A one-dimensional cluster A₂BC with contact forces

The real line holds two bosons A of mass 1, one particle B of mass 2 and one particle C of mass 3. H = Σpᵢ²/2mᵢ + Σgᵢⱼδ(xᵢ − xⱼ) over six pairs (ħ = 1), where g(AA) = −1, g(AB) = 0, g(AC) = −1 and g(BC) = −3. Is A₂BC stable, and where is the bottom E of its spectrum?

Decimal bounds, including those on the margin of stability, are rounded outwards (lower ones down, upper ones up). Percentages come from the printed bounds.

A pair of reduced mass μ has the cusp exp(−κ|x|), with κ = −μg: κ(AA) = 1 × 1/2 = 1/2, κ(AB) = 0 × 2/3 = 0, κ(AC) = 1 × 3/4 = 3/4 and κ(BC) = 3 × 6/5 = 18/5. So A₂ is bound at −½ × 1/2 × 1 = −1/4, AC is bound at −½ × 3/4 × 1 = −3/8 and BC is bound at −½ × 18/5 × 3 = −27/5.

Hall–Post: the internal kinetic energy is the sum of the pairs' relative ones with weights (mᵢ + mⱼ)/7, and each weight divides that pair's energy. That gives E ≥ −(1/4)/(2/7) − 2 × (3/8)/(4/7) − (27/5)/(5/7) = −3899/400 = −9.7475.

Barta: E is at least the least Hψ/ψ of any positive ψ. The product ψ of the six cusps cancels every δ, and decays in each gap at the rate a = Σκ of the pairs spanning it. With vᵢ = −∂ᵢ ln ψ/mᵢ, the six orderings up to reflection have
ordering | a | v | Hψ/ψ = −Σ½mv² | probability
AABC | 5/4, 3/2, 51/10 | −5/4, −1/4, −9/5, 17/10 | −25/32 − 1/32 − 81/25 − 867/200 = −671/80 | 0.2206
AACB | 5/4, 3/2, 18/5 | −5/4, −1/4, −7/10, 9/5 | −25/32 − 1/32 − 147/200 − 81/25 = −383/80 | 0.3125
ABAC | 5/4, 97/20, 51/10 | −5/4, −9/5, −1/4, 17/10 | −25/32 − 81/25 − 1/32 − 867/200 = −671/80 | 0.0682
ABCA | 5/4, 97/20, 5/4 | −5/4, −9/5, 6/5, 5/4 | −25/32 − 81/25 − 54/25 − 25/32 = −557/80 | 0.2784
ACAB | 5/4, 97/20, 18/5 | −5/4, −6/5, 5/4, 9/5 | −25/32 − 54/25 − 25/32 − 81/25 = −557/80 | 0.0966
BAAC | 18/5, 97/20, 51/10 | −9/5, −5/4, −1/4, 17/10 | −81/25 − 25/32 − 1/32 − 867/200 = −671/80 | 0.0237
The least value, in AABC, ABAC and BAAC, proves E ≥ −671/80 = −8.3875. The probabilities go as 1/Πa, and averaging with their unrounded values gives E ≤ −2153/320 ≤ −6.7281.

The v need not be a gradient. Squaring ∂ᵢ + mᵢvᵢ proves E ≥ −max Σ½mv² whenever the separation speeds of two neighbours, before and after their exchange, add up to at least −2g: 2 for AA, 0 for AB, 2 for AC and 6 for BC. The optimum rounds to this, with v reversed and negated in mirror images.
ordering | v | Σ½mv²
AABC | −1.32, −0.32, −1.51, 1.55 | 6.80625
AACB | −1.5, −0.5, −0.77, 2.17 | 6.84825
ABAC | −1.16, −1.57, −0.38, 1.56 | 6.8603
ABCA | −1.15, −1.82, 1.18, 1.24 | 6.83105
ACAB | −1.4, −1.13, 1.14, 1.81 | 6.82125
BAAC | −1.61, −1.2, −0.2, 1.53 | 6.84345
In ABCA, for instance, AB has −0.67 + 0.67 = 0 with BACA, BC has 3 + 3 = 6 with ACBA and CA has 0.06 + 1.94 = 2 with ABAC. Hence E ≥ −6.8603.

For an upper bound, let the rate in a gap depend freely on the two groups that it separates: a = 1.3 for A–ABC, 4 for B–A₂C, 4.9 for C–A₂B, 1.7 for A₂–BC and 4.8 for AB–AC.
ordering | probability, rounded to sum to 1 | v | Σ½mv² | contacts Σga
AABC | 0.2241 | −1.3, −0.4, −1.6, 49/30 | 7.487 | −1.3 − 14.7 = −16
AACB | 0.2745 | −1.3, −0.4, −23/30, 2 | 5.807 | −1.3 − 1.7 − 12 = −15
ABAC | 0.0793 | −1.3, −1.75, −0.1, 49/30 | 7.914 | −4.9
ABCA | 0.2991 | −1.3, −1.75, 7/6, 1.3 | 6.794 | −14.4 − 1.3 = −15.7
ACAB | 0.0972 | −1.3, −7/6, 0.8, 2 | 7.207 | −1.3 − 4.8 = −6.1
BAAC | 0.0258 | −2, −0.8, −0.1, 49/30 | 8.327 | −4.8 − 4.9 = −9.7
The unrounded entries give E ≤ −6.7833, and sums of 3, 8 and 24 such functions, with identical particles told apart and then symmetrized, give −6.7947, −6.8025 and −6.8051 (0.77 s).

Against E ≤ −6.8051, relative gaps are 43% for Hall–Post, 23% for Barta and 0.39% for the unrounded v, whose bound is −6.8315 (9 ms). Uncertified, the optimum's multipliers (and the trial state) give probability 0.320 (0.310) to ABCA, 0.240 (0.259) to AACB and 0.223 (0.223) to AABC, the trial state's three likeliest orderings, while ⟨δ⟩ is 0.79 (0.78) for AA, 0.83 (0.86) for AB, 1.02 (1.00) for AC and 3.61 (3.61) for BC.

The same bound on the fragments gives thresholds of at least −5.8135 for A + ABC, −113/20 for A₂ + BC, at least −1.3349 for B + A₂C, −3/8 for AB + AC and at least −0.2501 for C + A₂B. So A₂BC is stable, by at least 0.9916, or about 15% of |E|.